Two-sided bounds on the three lowest M = 0⁺ levels of charges −1, −1, +6 with masses 2, 1, ∞ in a plane

Particles 1, 2 and 3 have charges −1, −1, +6 and masses 2, 1, ∞, and move in a continuous plane, with 1/r potentials. With ħ = 1,
H = p₁²/4 + p₂²/2 − 6/r₁ − 6/r₂ + 1/r₁₂,
where r₁ and r₂ are measured from particle 3.
The M = 0⁺ sector has angular momentum 0 and even parity under reflection. Its continuum starts at E∞ = −144, the 1s energy of the pair (1, 3). Enclose its lowest levels E₁ ≤ E₂ ≤ E₃, relative to the binding energies Bₖ = E∞ − Eₖ.

Bounds and the final ranges are rounded outwards (lower ends down, upper ends up). Gaps, shortfalls and percentages come from the printed numbers, unless stated otherwise.

Dropping the repulsion. Removing the positive term 1/r₁₂ lowers every level and leaves the hydrogenic energies −36/(n₁ − ½)² − 18/(n₂ − ½)², of which those with both particles above 1s lie in the continuum. So E₁ ≥ −216.000 (1s1s), E₂ ≥ −152.000 (1s2s), E₃ ≥ −146.880 (1s3s) and E₄ ≥ −145.470 (1s4s). Particle 1's orbital is named first. The radial functions begin 1s ∝ exp(−24r₁), 1s ∝ exp(−12r₂), 2s ∝ (1 − 8r₂) exp(−4r₂), 3s ∝ (1 − 9.6r₂ + 11.52r₂²) exp(−2.4r₂) and 4s ∝ (1 − (72/7)r₂ + 17.6r₂² − 6.72r₂³) exp(−(12/7)r₂).

Bazley's projection. Part of the repulsion can be put back: summed over the lowest j of these states, Cauchy–Schwarz gives 1/r₁₂ ≥ Σ |m⟩(D⁻¹)ₘₙ⟨n| with Dₘₙ = ⟨m|r₁₂|n⟩. For 1s1s, 1s2s, 1s3s and 1s4s,
D ≈ [0.0959, −0.0254, −0.0108, −0.00634; −0.0254, 0.585, −0.186, −0.0804; −0.0108, −0.186, 1.58, −0.457; −0.00634, −0.0804, −0.457, 3.08],
D⁻¹ ≈ [10.6, 0.515, 0.150, 0.0574; 0.515, 1.82, 0.242, 0.0845; 0.150, 0.242, 0.694, 0.110; 0.0574, 0.0845, 0.110, 0.343],
whose diagonal keeps 57%, 74%, 76% and 72% of their mean repulsions 18.6, 2.46, 0.916 and 0.474. Adding such a matrix, unrounded, to the j energies and diagonalizing gives the bounds below, for some of the j tried. States left out keep their energies, and are named in brackets where they set a bound.
j | up to | E₁ ≥ | E₂ ≥ | E₃ ≥ | E₄ ≥
1 | 1s1s | −205.568 | −152.000 (1s2s) | −146.880 (1s3s) | −145.470 (1s4s)
2 | 1s2s | −205.450 | −150.267 | −146.880 (1s3s) | −145.470 (1s4s)
3 | 1s3s | −205.425 | −150.208 | −146.211 | −145.470 (1s4s)
4 | 1s4s | −205.416 | −150.191 | −146.185 | −145.114
5 | 1s5s | −205.412 | −150.184 | −146.177 | −145.101
9 | 1s9s | −205.406 | −150.175 | −146.169 | −145.093

Temple and Lehmann. Take the bound on E₄ as ρ = −145.093. No level lies between E₃ and ρ, so (H − E₃)(H + 145.093) ≥ 0. Any ψ with ⟨H⟩ < −145.093 and variance σ² then gives E₃ ≥ ⟨H⟩ − σ²/(−145.093 − ⟨H⟩). Temple's bound uses the third Rayleigh–Ritz function, and Lehmann's the function that maximizes the right-hand side, among
ψ = P(Ω) exp(−24r₁ − 3.4r₂) + P(Ω − 1) exp(−28r₁ − 28r₂),
where each P(n) is a polynomial of degree n in r₁, r₂, r₁₂ (absent for n < 0). In a plane 1/r isn't square-integrable, so ‖Hψ‖ is finite only if the poles cancel. P is therefore restricted so that each term has the logarithmic slopes −24 in r₁, −12 in r₂ and 4/3 in r₁₂ at every contact where it doesn't vanish. The first that qualifies is, to three digits,
(1 − 8.6r₂ + (4/3)r₁₂ − 11.5r₂r₁₂) exp(−24r₁ − 3.4r₂).
For φ = exp(−24r₁ − 3.4r₂), with θᵢ the angle at particle i,
Hφ/φ ≈ −149.78 − 4.3/r₂ + 1/r₁₂,
[H, r₁₂]φ/φ ≈ −0.75/r₁₂ + 12 cos θ₁ + 3.4 cos θ₂,
so a factor 1 + (4/3)r₁₂ cancels φ's pole at r₁₂ = 0. The table gives the Ritz upper bound, that function's variance, the two lower bounds, and the gap from Lehmann to Ritz.
Ω | terms | Ritz | σ² | Temple | Lehmann | gap/B₃ | seconds
3 | 10 | −145.469 | 41.8 | −257 | −149.8 | 2.1 | 0.2
4 | 29 | −145.951 | 7.90 | −155.2 | −146.44 | 0.24 | 0.3
5 | 59 | −146.020 | 3.42 | −149.8 | −146.083 | 0.031 | 0.5
6 | 102 | −146.0324 | 0.847 | −146.94 | −146.0388 | 0.0031 | 1
7 | 160 | −146.0338 | 0.120 | −146.17 | −146.0355 | 8.4e-4 | 2
8 | 235 | −146.03401 | 0.0102 | −146.045 | −146.03464 | 3.1e-4 | 5
At Ω = 4, by the unrounded values, Lehmann gives up about 0.028 in ⟨H⟩ to cut σ² from 7.90 to 0.423. Interval arithmetic certifies −146.03464 ≤ E₃ ≤ −146.03401, and the upper bound gives the scale B₃ ≈ 2.034.

Uncertified moments of three trial functions for E₃:
function | Ritz, Ω = 4 | Lehmann, Ω = 4 | Ritz, Ω = 8
⟨r₁⟩ | 0.04166 | 0.04169 | 0.04167
⟨r₂⟩ | 1.630 | 1.550 | 1.868
⟨r₁₂⟩ | 1.630 | 1.551 | 1.869
⟨1/r₁₂⟩ | 0.8593 | 0.9495 | 0.7758

Level 2. The lower bound on E₃, rounded down, now serves as ρ = −146.04, with
ψ = P(Ω) exp(−24r₁ − 5.6r₂) + P(Ω − 1) exp(−28r₁ − 28r₂). Its first term has Hφ/φ ≈ −159.68 − 3.2/r₂ + 1/r₁₂.
Ω | terms | Ritz | σ² | Temple | Lehmann | gap/B₂ | seconds
2 | 2 | −148.563 | 160 | −212 | −180 | 5.5 | 0.08
3 | 10 | −149.637 | 5.17 | −151.1 | −150.54 | 0.16 | 0.2
4 | 29 | −149.706 | 0.668 | −149.89 | −149.744 | 0.0067 | 0.2
5 | 59 | −149.7130 | 0.0902 | −149.738 | −149.7201 | 0.0012 | 0.4
6 | 102 | −149.7135 | 0.0168 | −149.7181 | −149.7157 | 3.9e-4 | 1
7 | 160 | −149.71354 | 0.00581 | −149.7152 | −149.7147 | 2.0e-4 | 2
8 | 235 | −149.713549 | 0.00321 | −149.71443 | −149.71417 | 1.1e-4 | 4
So −149.71417 ≤ E₂ ≤ −149.713549, and the upper bound gives the scale B₂ ≈ 5.714.

Lehmann's bound on E₂ at Ω = 6, with other proved values of ρ, each rounded down, and its shortfall from the upper bound −149.713549:
level that ρ bounds, and how | ρ | E₂ ≥ | shortfall/B₂
E₃, no repulsion | −146.88 | −149.7164 | 5.0e-4
E₃, Bazley, j = 9 | −146.17 | −149.7158 | 3.9e-4
E₃, as above | −146.04 | −149.7157 | 3.8e-4
Lehmann's method can also skip a level. Bazley gives E₄ ≥ −145.1, and if (H − E)(H + 145.1) is negative on a two-dimensional space, then two levels lie in between, so E₂ > E. At Ω = 6 that gives E₂ ≥ −149.7153, and cuts the shortfall from 3.8e-4 to 3.1e-4 B₂.

Level 1. The lower bound on E₂, rounded down, now serves as ρ = −149.8, with
ψ = P(Ω) exp(−24r₁ − 18r₂) + P(Ω − 1) exp(−37r₁ − 12r₂) + P(Ω − 1) exp(−69r₁ − 69r₂). Its first term has Hφ/φ ≈ −306 + 3/r₂ + 1/r₁₂.
Ω | terms | Ritz | σ² | Temple | Lehmann | gap/B₁ | seconds
2 | 2 | −197.05 | 470.5 | −207.1 | −203.8 | 0.12 | 0.02
3 | 12 | −198.349 | 9.34 | −198.55 | −198.438 | 0.0016 | 0.1
4 | 38 | −198.3722 | 1.29 | −198.399 | −198.3798 | 1.4e-4 | 0.2
5 | 80 | −198.37333 | 0.101 | −198.3755 | −198.37404 | 1.3e-5 | 0.3
6 | 141 | −198.373361 | 0.01064 | −198.37359 | −198.37350 | 2.6e-6 | 1
7 | 224 | −198.37336273 | 0.004482 | −198.373456 | −198.373418 | 1.0e-6 | 4
So −198.373418 ≤ E₁ ≤ −198.37336273, and the upper bound gives the scale B₁ ≈ 54.37.

What mattered for E₁. With the space at Ω = 5 restricted in one way at a time, the unrounded bounds lie this far from the unrounded Ritz value at Ω = 7, in units of B₁:
restriction | terms | Ritz above | Lehmann below
full space | 80 | 4.3e-7 | 1.2e-5
without exp(−37r₁ − 12r₂) | 59 | 1.7e-6 | 1.9e-5
without exp(−69r₁ − 69r₂) | 60 | 3.1e-6 | 2.4e-4
Lifting the cusp conditions, at the price of an infinite variance, takes the Ritz excess from 4.5e-4 to 7.2e-5 at Ω = 3 (40 terms), from 2.0e-5 to 2.4e-6 at Ω = 4 (75 terms) and from 4.3e-7 to 1.1e-7 at Ω = 5 (126 terms).

Bazley's slack. At j = 9, with an eigenvector of about 1.00 1s1s − 0.0096 1s2s − 0.0027 1s3s − 0.0012 1s4s + …, the bound E₁ ≥ −205.406 falls short of the best upper bound by 0.13 B₁. By the unrounded bounds, adding the single state 2s2s recovers 0.0025% of the shortfall and 2p2p 0.053%. Adding 2s3s recovers under 0.001%. These gains needn't add, and these states together recover 0.068%.

What follows. Far out, particle 2 feels −5/r, so B = 12.5/ν² defines an effective quantum number ν. The last 3 columns show how far each lower bound falls short of the best upper one, divided by that level's scale.
k | Bₖ | ν | no repulsion | Bazley | Lehmann
1 | 54.37336273 to 54.37341800 | 0.479 to 0.480 | 0.32 | 0.13 | 1.0e-6
2 | 5.713549 to 5.714170 | 1.479 to 1.480 | 0.40 | 0.081 | 1.1e-4
3 | 2.03401 to 2.03464 | 2.478 to 2.480 | 0.42 | 0.066 | 3.1e-4